The magnetization curve of the spin-½ Heisenberg chain of linked pentagons

Each cell n ∈ ℤ has spins aₙ, bₙ, cₙ, dₙ and fₙ of length ½ (ħ = 1), and

H = H₀ − h Sᶻ_total, with H₀ = Σₙ [aₙ·bₙ + bₙ·dₙ + dₙ·fₙ + aₙ·cₙ + cₙ·fₙ + 2 fₙ·aₙ₊₁].

Bound M, the ground state's Sᶻ per cell, for h ≥ 0.

Bounds on energies, M and h are rounded outwards (lower ones down, upper ones up). Widths come from the printed bounds.

Let e(h) be the ground-state energy per cell. At h = 3, the translates of

K = a₂·b₂ + b₂·d₂ + d₂·f₂ + a₂·c₂ + c₂·f₂ + f₁·a₂ + f₂·a₃ − 2 aᶻ₂ − aᶻ₃ − 3 bᶻ₂ − 3 cᶻ₂ − 3 dᶻ₂ − fᶻ₁ − 2 fᶻ₂

add up to H. The lowest sectors of K begin at −4.406 for total Sᶻ = ½ (35 states), −5.9885 for 3/2 (21), −5.936 for 5/2 (7) and −5.75 for 7/2 (1). So e(3) ≥ −5.989.

Below, L ≤ e comes in the same way from clusters of up to eleven spins, with optimized weights. These are separate certificates, which are not printed, and L(3) = −5.9629 improves on the bound from K. A matrix-product state with ⟨H₀⟩ ≤ ε and magnetization m (both rounded safely) gives e ≤ U = ε − hm, rounded up. Reversing all spins shows that M ≥ 0 for h > 0. A ground state at h is a trial state at h′, so (h′ − h)M ≤ U(h) − L(h′), and the best h′ on each side gives the last column. A cluster certificate proves M = 2.5 for h > 3.306.

h | ε | m | U | L | proved M
0 | −2.7199 | 0 | −2.7199 | −2.778 | within ±0.27
0.3 | −2.6941 | 0.1646 | −2.7434 | −2.798 | 0 to 0.49
0.6 | −2.5412 | 0.5 | −2.8412 | −2.888 | 0.14 to 0.72
0.9 | −2.3218 | 0.762 | −3.0076 | −3.057 | 0.39 to 1.05
1.2 | −1.9547 | 1.1102 | −3.2869 | −3.321 | 0.76 to 1.43
1.5 | −1.4611 | 1.5 | −3.7111 | −3.7133 | 1.30 to 1.51
1.8 | −1.46111 | 1.5 | −4.16111 | −4.16205 | 1.4927 to 1.5011
2.1 | −1.46111 | 1.5 | −4.61111 | −4.61168 | 1.4968 to 1.5016
2.4 | −1.46111 | 1.5 | −5.06111 | −5.06173 | 1.4984 to 1.5030
2.7 | −1.46111 | 1.5 | −5.51111 | −5.51205 | 1.4990 to 1.5060
3 | −1.4611 | 1.5 | −5.9611 | −5.9629 | 1.49 to 1.81
3.3 | 1.3397 | 2.3757 | −6.5001 | −6.5025 | 1.79 to 2.4997
3.6 | 1.75 | 2.5 | −7.25 | −7.25 | 2.5

The trial energy −1.46111 − 1.5h exceeds L(1.5) by at most 0.00219 and L(3) by at most 0.00179, so 1.5 − 0.00219/(h − 1.5) ≤ M ≤ 1.5 + 0.00179/(3 − h) in between. For 1.875 ≤ h ≤ 2.625, this keeps M within 1.494 to 1.505, where 3/2 is 3/5 of saturation. The trial state at h = 1.8 has, averaged over n, ⟨aᶻₙ⟩ = 0.042, ⟨bᶻₙ⟩ = 0.474, ⟨cᶻₙ⟩ = 0.467, ⟨dᶻₙ⟩ = 0.474, ⟨fᶻₙ⟩ = 0.042, ⟨aₙ·bₙ⟩ = −0.098, ⟨bₙ·dₙ⟩ = 0.217, ⟨dₙ·fₙ⟩ = −0.098, ⟨aₙ·cₙ⟩ = −0.076, ⟨cₙ·fₙ⟩ = −0.076 and ⟨fₙ·aₙ₊₁⟩ = −0.665.

At h = 2.4, the rows 1.8 and 3 give (−4.16205 + 5.06111)/0.6 ≤ M ≤ (−5.06111 + 5.9629)/0.6. That interval depends on the cluster (a run of sites in the order a₁, b₁, c₁, d₁, f₁, a₂, …) as follows.

best of up to three clusters of each length, by the sum of both L | L(1.8) | L(3) | M(2.4) | width, as a part of saturation | time
a₁…a₂ | −4.368 | −5.98 | 1.15 to 1.54 | 16% | 0.06 s
a₁…b₂ | −4.223 | −5.976 | 1.39 to 1.53 | 5.6% | 0.09 s
a₁…c₂ | −4.1668 | −5.972 | 1.490 to 1.519 | 1.2% | 0.1 s
c₁…a₃ | −4.1668 | −5.9647 | 1.490 to 1.506 | 0.64% | 0.2 s
b₁…a₃ | −4.1663 | −5.9647 | 1.491 to 1.506 | 0.60% | 0.7 s
first table (up to 11 spins) | −4.16205 | −5.9629 | 1.4984 to 1.5030 | 0.18% | 1 s

The rounded table can't prove an exactly flat plateau, but it limits how wide one can be. A state of magnetization M has ⟨H₀⟩ ≥ L + hM for every row of the first table. To be a ground state it must lie at or below every trial energy, which is possible only between the fields listed here for chosen values of M.

M | ⟨H₀⟩ ≥ | lowest h | highest h
1/2 | −2.588 | (−2.588 + 2.6941)/(0.5 − 0.1646) ≥ 0.31 | (−2.3218 + 2.588)/(0.762 − 0.5) ≤ 1.02
3/2 | −1.46168 | (−1.46168 + 1.9547)/(1.5 − 1.1102) ≥ 1.26 | (1.3397 + 1.46168)/(2.3757 − 1.5) ≤ 3.20